Heat-bath dynamics of the Blume–Emery–Griffiths chain

Each site of an infinite chain has a spin +, 0 or −. There may be no bond +− or −+. A configuration's weight has a factor 3 for each bond ++ or −−, 2 for each spin 0 and 2 for each spin +. At rate 1 each site is redrawn given all the others. Bound the generator's gap Δ in equilibrium.

All bounds are rounded outwards (lower ones down, upper ones up). The percentage width comes from the printed bounds.

Minus the generator is H = Σhᵢ, with projectors hᵢ = 1 − (conditional average over site i). In each context, with a dot for that site, the odds of +:0:− are
9:1:0 in +·+
3:1:0 in +·0 0·+
2:2:1 in 0·0
0:2:3 in 0·− −·0
0:2:9 in −·−
Elsewhere its value is forced.
The moves connect all fillings of 2 or more sites, so only constants are invariant.

Path coupling gives Δ ≥ κ if a one-site difference between two copies always heals faster, by κ, than it spreads. The same update rule extends to forbidden configurations, so the copies may pass through those. The difference heals at rate 1, and spreads at the total variation by which it shifts a neighbour's law. When the site beyond is +, 0, −, that is:
difference | either side | worst total
+/0 | 3/20, 7/20, 3/5 | 6/5
+/− | 9/10, 3/4, 9/11 | 9/5
0/− | 3/4, 2/5, 12/55 | 3/2
So κ = 1 − 9/5 = −4/5, which fails.

On 2 free sites (in parentheses) between fixed ones, the slowest blocks of H are
+(+0,00,0−)− (and 1 more with this spectrum): [[5,−5,0], [−15,27,−12], [0,−8,8]]/20, characteristic polynomial x(20x² − 40x + 11), eigenvalues 0, (10 − 3√5)/10, (10 + 3√5)/10
0(++,+0,0+,00,0−,−0,−−)0: [[10,−5,−5,0,0,0,0], [−15,27,0,−8,0,−4,0], [−15,0,27,−8,−4,0,0], [0,−8,−8,24,−4,−4,0], [0,0,−8,−8,28,0,−12], [0,−8,0,−8,0,28,−12], [0,0,0,0,−8,−8,16]]/20, characteristic polynomial x(x − 2)²(100x² − 125x + 31)(100x² − 275x + 181), eigenvalues 0, (25 − √129)/40, (25 + √129)/40, (55 − √129)/40, (55 + √129)/40, …
0(+0,00,0−,−0,−−)− (and 1 more with this spectrum): [[33,−22,0,−11,0], [−22,66,−33,−11,0], [0,−22,55,0,−33], [−22,−22,0,89,−45], [0,0,−22,−10,32]]/55, characteristic polynomial x(x − 1)(x − 2)(55x² − 110x + 37), eigenvalues 0, (55 − 3√110)/55, 1, (55 + 3√110)/55, 2

The transfer matrix on +, 0, − is [[6,2,0], [2,2,1], [0,2,3]]. From x³ − 11x² + 30x − 12 = 0 its top eigenvalue is 6.910, with left vector (1, 0.4548, 0.1163) and right (1, 0.4548, 0.2326). Unrounded, these give P(++) = 0.7038, P(+0) = 0.1067, P(0+) = 0.1067, P(00) = 0.0485, P(0−) = 0.0124, P(−0) = 0.0124, P(−−) = 0.0095.

Upper bounds. A test function Σₓe^(ikx)uₓ gives Δ ≤ f/S, its Dirichlet form over its variance, per site. Below, [w] is 1 where the string w occurs and 0 elsewhere. For u = [−] at k = 0, f sums probability × rate × |change|² over one direction of each move that contributes: 0(−→+)0 0.00702 × 2/5 × 1; 0(−→0) 0.0124 × 2/5 × 1; −(−→0)0 0.00539 × 2/5 × 1; −(−→0)− 0.00413 × 2/11 × 1. S is the Fourier sum of the covariances at all distances, and both come from unrounded values. The best few distinct bounds from each length of string, with k the best multiple of π/2 or π/3 for each u:
u | mean | covariance at distance 0, 1, … | k | S | f | Δ ≤
spin | 0.789 | 0.211, 0.0915, 0.0465 | 0 | 0.588 | 0.132 | 0.225
[+] | 0.810 | 0.154, 0.0469, 0.0222 | 0 | 0.340 | 0.116 | 0.342
[−] | 0.0219 | 0.0215, 0.00904, 0.00457 | 0 | 0.0586 | 0.0107 | 0.183
[+] − [0] | 0.643 | 0.565, 0.126, 0.0538 | 0 | 1.04 | 0.463 | 0.446
[0−] | 0.0124 | 0.0123, −0.000154, 0.000366 | 0 | 0.01362 | 0.006369 | 0.468
[−−] | 0.00952 | 0.00943, 0.00404, 0.00170 | 0 | 0.0245 | 0.00732 | 0.299
[0−−] | 0.00539 | 0.00536, −0.0000290, −0.0000290 | 0 | 0.00556 | 0.00282 | 0.508
[−−−] | 0.00413 | 0.00412, 0.00178, 0.000762 | 0 | 0.0105 | 0.00486 | 0.463
Optimizing u on 2, 3, 4, 5, 6 sites (4, 10, 24, 58, 140 parameters, 0.1 s) gives Δ ≤ 0.144, 0.125, 0.120, 0.117, 0.116 at k = 0.

Lower bounds. Let εₘ be the least nonzero level of m consecutive terms with the worst fixed boundary. Terms more than 1 apart commute, so their products are ≥ 0, and ‖h‖ ≤ 1. Squaring the block and adding its translates, as Knabe did, then gives Δ ≥ (mεₘ − 1)/(m − 1), which no length below makes positive. More flexibly, a semidefinite program makes Σᵢⱼhᵢhⱼ/(m − |i − j|) − γΣhᵢ/m + Y⊗1 − 1⊗Y ≥ 0 on the block, where Y acts on the excited states of m − 1 terms, within each class of strings that they connect. Over all translates Y cancels and only distant products are missing, so H² ≥ γH and Δ ≥ γ.
m | largest matrix | εₘ ≥ | that boundary | unknowns in Y | γ | seconds
2 | 7 | 0.3291 | +…− | 9 | fails (≈ −0.32) | 0.02
3 | 17 | 0.1978 | 0…0 | 79 | fails (≈ −0.033) | 0.03
4 | 41 | 0.1411 | 0…− | 528 | 0.0383 | 0.1
5 | 99 | 0.1125 | 0…− | 3244 | 0.0626 | 7
6 | 239 | 0.0944 | −…− | – | not run | 0.1

What mattered at m = 4. Each version of that inequality is limited by a worst block state (uncertified), whose products at distance 0, 1, … add up to about the best γ, in units of its energy. With Y = 0 it has 14, 36, 36, 14% of its energy on successive terms (averaged over degenerate states), whereas Y forces equal shares.
version | % of its energy in the leading contexts | products by distance | γ
Y = 0 | 0·0: 39, 0·−: 14, −·0: 14, +·0: 11, the rest: 22 | 1.000, −1.164, 0.033, 0.001 | none
no products beyond distance 1 | 0·0: 44.9, 0·−: 13.7, −·0: 13.7, +·0: 9.8, the rest: 17.9 | 1.000, −1.121 | none
full | 0·0: 38, 0·−: 14, −·0: 14, +·0: 11, the rest: 23 | 1.0000, −1.0051, 0.0358, 0.0076 | 0.0383

So 0.0626 ≤ Δ ≤ 0.116, a width of 46% of the upper bound.